He⁺ in a harmonic wire, odd in z: finding a lower bound with a short, complete proof

An electron moves at distance r from a charge 2 fixed at the origin, and at distance ρ from the z axis. A harmonic trap centred on the origin has frequency 0 along z and 4 across. E is the lowest level with angular momentum 0 about the z axis that is odd in z. In atomic units
  H = −∇²/2 + V, with V = 8ρ² − 2/r.
A large variational calculation gives E ≈ 2.80916 (computed), and the continuum for this symmetry starts at 4. The task is to prove a lower bound without a basis set, and to find an upper bound.

The configurations are 0 ≤ ρ ≤ r. The lowest state is unique and has no nodes beyond those that its symmetry forces, so it is χ times a function of r and ρ, where χ = z. As ∇²χ = 0, ∇²(χf) = χΔf, where Δf = ∇²f + 2∇χ·∇f/χ. Then
  |∇r|² = 1, |∇ρ|² = 1, ∇r·∇ρ = ρ/r, Δr = 4/r, Δρ = 1/ρ.

The local energy of φ = χ exp(−S) is
  W = Hφ/φ = V + ΔS/2 − |∇S|²/2.
For any state ψ of this form, integration by parts gives ⟨ψ|H − W|ψ⟩ = ∫|∇ψ − ψ∇φ/φ|²/2 ≥ 0, so E ≥ inf W (Barta's inequality). Here S must be finite inside the region. It may have cusps, but no kink across a surface, which would add a delta function to W. To be checked by hand, the proof must be short, so allow at most 15 terms in the numerator of W minus a constant, as one fraction in r and ρ. Limits are for ε → 0⁺. Proved bounds are rounded outwards, the window comes from the printed bounds, and its percentage is rounded up.

A beam search adds simple terms to S one at a time, within that limit, with constants sized from the variational calculation. At each step it keeps up to three forms of S, judged by their gap to the computed E and the length of the numerator, and in all it tries about 80. The steps below retrace the winning form, and show in hindsight that all but the last fall short of the final bound. Each new term is compared with others that are picked afterwards, from those that do clearly worse, or from the best few of those that are too long for the search.

Start with S = αr, for which
  W = 2(α − 1)/r − α²/2 + 8ρ².
A search over simple configurations finds one that bounds inf W from above.
  At r = 1/ε, ρ = 0 (far away, along the axis), W tends to W₁ = −α²/2.
So inf W ≤ W₁ = −α²/2. Whatever the coefficients, that is at most 0.

Some candidates for a term βf, with all the coefficients optimized (computed):
  f | terms in the numerator | best β | inf W
  ρ | 5 | 1.1 | 1.1
  ρ²/(0.5 + ρ²) | 11 | 0.89 | 1.3
  r²ρ²/(1 + r²) | 21 | 1.7 | 1.7
  ρ³/(1 + r)² | 30 | no gain (meaning under about 1% of what is left to gain)
  ρ³/r² | 8 | no gain
  ρ² | 4 | 1.4 | 2.2
The winning form has f = ρ², for which Δf = 4, so that S = αr + βρ² and
  W = 2(α − 1)/r + 2β − α²/2 − 2αβρ²/r + 2(4 − β²)ρ².
A search over simple configurations finds a few that bound inf W from above.
  At r = 0.5, ρ = 0.5 (perpendicular to the axis), W is W₁ = −α²/2 − αβ − β²/2 + 4α + 2β − 2.
  At r = 1/ε, ρ = 0 (far away, along the axis), W tends to W₂ = 2β − α²/2.
So inf W ≤ 2W₁/3 + W₂/3 = −α²/2 − 2αβ/3 − β²/3 + 8α/3 + 2β − 4/3 = 7/3 − (3α + 2β − 8)²/18 − (β − 1)²/9. Whatever the coefficients, that is at most 2.34.

Some candidates for a term γf, with all the coefficients optimized (computed):
  f | terms in the numerator | best γ | inf W
  ρ²/r | 8 | −0.25 | 2.58
  ρ²/(r(3 + r)) | 19 | −0.61 | 2.50
  ln(1 + r²) | 12 | 0.26 | 2.26
Another candidate within the limit, ρ²/(1 + r), does better at this step. But the winning form has f = ρ²/r, for which Δf = 4/r − 6ρ²/r³, so that S = αr + βρ² + γρ²/r and
  W = 2(α + γ − 1)/r − 3γρ²/r³ + 2β + 8ρ² − (α − γρ²/r²)²/2 − (2γρ/r + 2βρ)²/2 − ρ(2γρ/r + 2βρ)(α − γρ²/r²)/r.
A search over simple configurations finds a few that bound inf W from above.
  At r = ε, ρ = 0 (at the origin, along the axis), εW tends to C₁ = 2α + 2γ − 2, which must not be negative.
  At r = 1/ε, ρ = 0 (far away, along the axis), W tends to W₁ = 2β − α²/2.
  At r = 1, ρ = 1 (perpendicular to the axis), W is W₂ = −α²/2 − 2αβ − αγ − 2β² − 2βγ − γ²/2 + 2α + 2β − γ + 6.
So inf W ≤ 3W₁/4 + W₂/4 + 5C₁/8 = −α²/2 − αβ/2 − αγ/4 − β²/2 − βγ/2 − γ²/8 + 7α/4 + 2β + γ + 1/4 = 21/8 − (4α + 2β + γ − 7)²/32 − 3(2β + γ − 3)²/32. Whatever the coefficients, that is at most 2.63.

Some candidates for a term δf, with all the coefficients optimized (computed):
  f | terms in the numerator | best δ | inf W
  ρ³/r² | 15 | −0.098 | 2.657
  ln(3 + r) | 14 | no gain
  ρ⁶/r⁵ | 16 | −0.065 | 2.675
  ρ⁴/r² | 12 | −0.061 | 2.691
  ρ | 12 | 0.043 | 2.615
The winning form has f = ρ⁴/r², for which Δf = 16ρ²/r² − 18ρ⁴/r⁴, so that S = αr + βρ² + γρ²/r + δρ⁴/r².
The optimum has α ≈ 1.32, β ≈ 1.78, γ ≈ −0.317 and δ ≈ −0.0608. To leave room to round the coefficients, aim for E ≥ 2.68.

Round the coefficients to fractions one at a time, optimizing the rest again. Repeat with larger denominators, and keep the shortest proof found. With S = 27r/20 + 9ρ²/5 − 7ρ²/(20r) − ρ⁴/(15r²),
  ∂S/∂r = 27/20 + 7ρ²/(20r²) + 2ρ⁴/(15r³)
  ∂S/∂ρ = −7ρ/(10r) − 4ρ³/(15r²) + 18ρ/5
  ΔS = 4/r + 21ρ²/(10r³) + 36/5 − 16ρ²/(15r²) + 6ρ⁴/(5r⁴)
Multiply W − 2.68 by D = 7200r⁶, which is positive, one part at a time:
  D(V − 2.68) = −14400r⁵ − 19296r⁶ + 57600r⁶ρ²
  DΔS/2 = 14400r⁵ + 7560r³ρ² + 25920r⁶ − 3840r⁴ρ² + 4320r²ρ⁴
  D|∇S|²/2 = (81r³ + 21rρ² + 8ρ⁴)² + 4ρ²(81r³ + 21rρ² + 8ρ⁴)(−21r + 108r² − 8ρ²) + 4r²ρ²(−21r + 108r² − 8ρ²)²
    = 6561r⁶ − 1638r⁴ρ² − 1323r²ρ⁴ + 16848r⁵ρ² + 9120r³ρ⁴ − 1008rρ⁶ + 46656r⁶ρ² − 6912r⁴ρ⁴ + 3712r²ρ⁶ − 192ρ⁸
  N = D(W − 2.68) = 7560r³ρ² + 63r⁶ − 2202r⁴ρ² + 5643r²ρ⁴ − 16848r⁵ρ² − 9120r³ρ⁴ + 1008rρ⁶ + 10944r⁶ρ² + 6912r⁴ρ⁴ − 3712r²ρ⁶ + 192ρ⁸
Put ρ = rv, with r ≥ 0 and 0 ≤ v ≤ 1. Then
  N = r⁵N₁
  N₁ = 63r + 7560v² − 2202rv² − 16848r²v² + 10944r³v² + 5643rv⁴ − 9120r²v⁴ + 6912r³v⁴ + 1008r²v⁶ − 3712r³v⁶ + 192r³v⁸
    Its terms come closest to cancelling near r = 1.1, v² = 1, so try simple squares, including some that are small there, and choose among them by linear programming:
    = 9000rv²(1 − r)² + v²(152 + 115rv² + 30rv⁴)(7 − 6r)² + 3v²(1 − r)²(1 − v⁴)(34 + 611r) + 63r(1 − 6rv²)²(1 − v²) + 13rv²(5v² − 4r)²/2 + rv⁴(1 − v²)(317r² + 10v⁴ + 36rv⁴) + rv⁴(1 − v²)²(7 + 36r + 187r² + 10v² + 36rv²) + 10v² + 7r³v² + rv⁴ + 8r²v⁴ + 102v⁶ + rv⁶/2 + 3rv⁸ + 5r³v⁸
In the final forms, every term is a product of squares and of factors that are nonnegative in the allowed ranges, so W ≥ 2.68 everywhere, and E ≥ 2.68.

For an upper bound, try ψ = χP exp(−S), with S = αr and P a polynomial. With the parameters optimized (computed), a constant polynomial gives 4.158. Add up to three more terms, one at a time, for as long as each closes at least 5% of the gap to the computed E and leaves the working short.
For the first of them, eight candidates are tried. The best, and a few of those that do clearly worse, would give:
  r⁴: 3.979
  r: 3.851
  r² − ρ²: 3.331
  ρ²: 3.614
Keep r² − ρ².
The other seven are tried for the next term, and are listed in the same way:
  rρ²: 3.250
  r⁴: 3.206
  ρ⁴: 3.281
Keep r⁴.
The other six are tried for the next term, and are listed in the same way:
  ρ²: 3.199
  rρ²: 3.206
  r³: 3.206
  ρ⁴: 3.181
Keep ρ⁴.

Take S = 7r/2 and P = 6 + 27(r² − ρ²) − 3r⁴ + 2ρ⁴. By the variational principle E ≤ ⟨WP² + |∇P|²/2⟩/⟨P²⟩, where ⟨X⟩ is the mean of X with weight |χ|² exp(−2S). Here
  W = V + ΔS/2 − |∇S|²/2 = 5/r − 49/8 + 8ρ²
  P² = 36 + 324r² − 324ρ² + 693r⁴ − 1458r²ρ² + 753ρ⁴ − 162r⁶ + 162r⁴ρ² + 108r²ρ⁴ − 108ρ⁶ + 9r⁸ − 12r⁴ρ⁴ + 4ρ⁸
  |∇P|²/2 = 1458r² − 1458ρ² − 648r⁴ + 648r²ρ² + 72r⁶ − 96r²ρ⁴ + 32ρ⁶
Averaged over directions with weight |χ|², ρ² → 2r²/5, ρ⁴ → 8r⁴/35, ρ⁶ → 16r⁶/105, ρ⁸ → 128r⁸/1155 and ρ¹⁰ → 256r¹⁰/3003. The radial integral has the weight r⁴, with r from 0 to ∞. Every integrand is then a polynomial times an exponential, and ∫rⁿ exp(−kr) = n!/kⁿ⁺¹.
With the exact means, ⟨P²⟩ ≈ 261.13 and ⟨WP² + |∇P|²/2⟩ ≈ 831.71, which proves E ≤ 3.186.

Together, 2.68 ≤ E ≤ 3.186, a window of 0.506. The continuum for this symmetry starts at 4, so the state is bound, and the window is at most 63% of its binding energy.